Gap of a frustration-free condensate with 4 modes

N bosons with annihilators a, b, c, d have the Hamiltonian H/N, where H = B₁†B₁ + 2B₂†B₂ + 3B₃†B₃ and
B₁ = 4ac − b²
B₂ = 2ad − bc
B₃ = bd − 2c²
Bound the least nonzero level Δ as N → ∞.

All bounds are rounded outwards (lower ones down, upper ones up).

H is a sum of positive terms hᵢⱼ, one for each pair of particles. On monomials in the creation operators it acts by differentiation, and is an integer matrix. It conserves n(b) + 2n(c) + 3n(d). Two particles: H = [[16,−8], [−4,2]] on ac,b²; H = [[8,−4], [−4,2]] on ad,bc; H = [[3,−12], [−6,24]] on bd,c²; and H = 0 on any other pair. So a pair term has norm 27.

Upper bounds. A condensate φ on which every B vanishes has zero energy. Move one boson to an eigenvector of the weighted sum of ∇B∇Bᵀ/|φ|². That state is an eigenstate of H/N up to an error of order 1/√N, so each nonzero eigenvalue x is at least Δ. A search for condensates with low x gave these examples. By amplitudes a:b:c:d,
1:0:0:0 has [[0,0,0,0], [0,0,0,0], [0,0,16,0], [0,0,0,8]], x²(x − 8)(x − 16) = 0, so Δ ≤ 8.
0:0:0:1 has [[8,0,0,0], [0,3,0,0], [0,0,0,0], [0,0,0,0]], x²(x − 3)(x − 8) = 0, so Δ ≤ 3.
27:36:12:8 has [[2816,−3840,4032,1728], [−3840,5664,−8064,−432], [4032,−8064,21168,−9072], [1728,−432,−9072,9720]]/2233, x²(101761x² − 1794056x + 6165888) = 0, so Δ ≤ 4.679.
1:2:1:1 has [[24,−20,8,8], [−20,21,−24,2], [8,−24,72,−32], [8,2,−32,20]]/7, x²(49x² − 959x + 3952) = 0, so Δ ≤ 5.899.
1:4:4:8 has [[768,−256,−64,64], [−256,288,−384,80], [−64,−384,816,−208], [64,80,−208,56]]/97, x²(9409x² − 187016x + 916864) = 0, so Δ ≤ 8.789.

Lower bounds. H² sums products of pair terms that coincide (≥ 0), share one particle (T) or are disjoint (R ≥ 0). If T + tR ≥ κH for n particles and some fixed t, averaging over the n-subsets of N particles gives T + tR(n − 3)/(N − 3) ≥ κH(N − 2)/(n − 2). For large N the left side is at most H², so Δ ≥ κ/(n − 2). For n = 3, κ is the least generalized eigenvalue away from the zero mode. On the classes of connected states on which H acts:
a²c,ab²: H = [[32,−8], [−8,2]], T = [[512,−128], [−128,32]], κ = 16
a²d,abc,b³: H = [[16,−4,0], [−8,18,−24], [0,−4,6]], T = [[128,−96,96], [−192,144,−144], [32,−24,24]], κ(κ − 12) = 0, κ = 0
abd,ac²,b²c: H = [[11,−12,−8], [−6,56,−8], [−4,−8,6]], T = [[64,−416,40], [−208,2048,−304], [20,−304,56]], 17κ² − 660κ + 1392 = 0, κ = 2.238
acd,b²d,bc²: H = [[24,−8,−8], [−4,8,−12], [−4,−12,28]], T = [[272,−16,−240], [−8,42,−76], [−120,−76,272]], 10κ² − 191κ + 706 = 0, κ = 5.011
ad²,bcd,c³: H = [[16,−4,0], [−8,5,−36], [0,−6,72]], T = [[128,−44,144], [−88,172,−1800], [48,−300,3456]], κ² − 56κ + 378 = 0, κ = 28 − √406
bd²,c²d: H = [[6,−12], [−12,24]], T = [[18,−36], [−36,72]], κ = 3
That proves nothing.
For n = 4, t = 1, κ is the least generalized eigenvalue away from the zero mode. On the classes of connected states on which H acts:
a³c,a²b²: H = [[48,−8], [−12,2]], T + R = [[1536,−256], [−384,64]], κ = 32
a³d,a²bc,ab³: H = [[24,−4,0], [−12,34,−24], [0,−8,6]], T + R = [[384,−192,96], [−576,800,−528], [96,−176,120]], κ² − 36κ + 256 = 0, κ = 18 − 2√17
a²bd,a²c²,ab²c,b⁴: H = [[19,−12,−8,0], [−6,88,−8,0], [−8,−16,22,−48], [0,0,−4,12]], T + R = [[256,−832,−152,384], [−416,6144,−688,384], [−152,−1376,504,−768], [32,64,−64,120]], 25κ³ − 2270κ² + 36968κ − 58560 = 0, κ = 1.773
a²cd,ab²d,abc²,b³c: H = [[48,−8,−8,0], [−8,16,−12,−12], [−8,−12,60,−24], [0,−4,−8,12]], T + R = [[1696,−272,−688,288], [−272,234,−428,72], [−688,−428,2736,−1152], [96,24,−384,216]], 16κ³ − 1367κ² + 31744κ − 147348 = 0, κ = 6.156
a²d²,abcd,ac³,b³d,b²c²: H = [[32,−4,0,0,0], [−16,29,−36,−24,−16], [0,−6,120,0,−8], [0,−4,0,15,−12], [0,−4,−12,−18,34]], T + R = [[768,−204,144,96,64], [−816,812,−4200,−336,−272], [96,−700,11904,288,−992], [64,−56,288,186,−200], [64,−68,−1488,−300,768]], κ = 9.424
abd²,ac²d,b²cd,bc³: H = [[22,−12,−8,0], [−12,64,−8,−12], [−8,−8,12,−36], [0,−4,−12,78]], T + R = [[370,−644,−96,432], [−644,3048,−224,−1296], [−96,−224,466,−2172], [144,−432,−724,4560]], 254κ³ − 29769κ² + 1003809κ − 8059892 = 0, κ = 11.66
acd²,b²d²,bc²d,c⁴: H = [[32,−8,−8,0], [−4,14,−12,0], [−8,−24,31,−72], [0,0,−6,144]], T + R = [[672,−32,−328,576], [−16,156,−184,864], [−328,−368,976,−10656], [48,144,−888,17280]], 13κ³ − 2002κ² + 55208κ − 371544 = 0, κ = 10.36
ad³,bcd²,c³d: H = [[24,−4,0], [−12,8,−36], [0,−12,72]], T + R = [[384,−88,144], [−264,362,−1908], [144,−636,3672]], κ² − 67κ + 804 = 0, κ = (67 − √1273)/2
bd³,c²d²: H = [[9,−12], [−18,24]], T + R = [[54,−72], [−108,144]], κ = 6
So Δ ≥ 0.886.

Lower bounds on Δ as n grows. Knabe's version uses only the n-particle gap ε and the pair term's norm, and the other columns are κ/(n − 2):
n | largest matrix | gap ε of H ≥ | Knabe (ε − 27)/(n − 2) | t = 0 | t = 1 | t = 100 | seconds
3 | 3 | 14 | none | none | none | none | 0.02
4 | 5 | 16.23 | none | 0.791 | 0.886 | 1.12 | 0.07
5 | 6 | 19.65 | none | 1.33 | 1.61 | 2.10 | 0.09
7 | 10 | 28.98 | 0.396 | 2.04 | 2.76 | 3 | 0.1
10 | 18 | 42.73 | 1.96 | 2.64 | 3 | 3 | 0.2
15 | 36 | 66 | 3 | 3 | 3 | 3 | 0.6
25 | 91 | 96 | 3 | 3 | 3 | 3 | 6

So Δ = 3 exactly. A worst state (uncertified) at n = 25, t = 100 has mean composition ≈0:3:2:95%, against 0:0:0:100% for the best condensate above.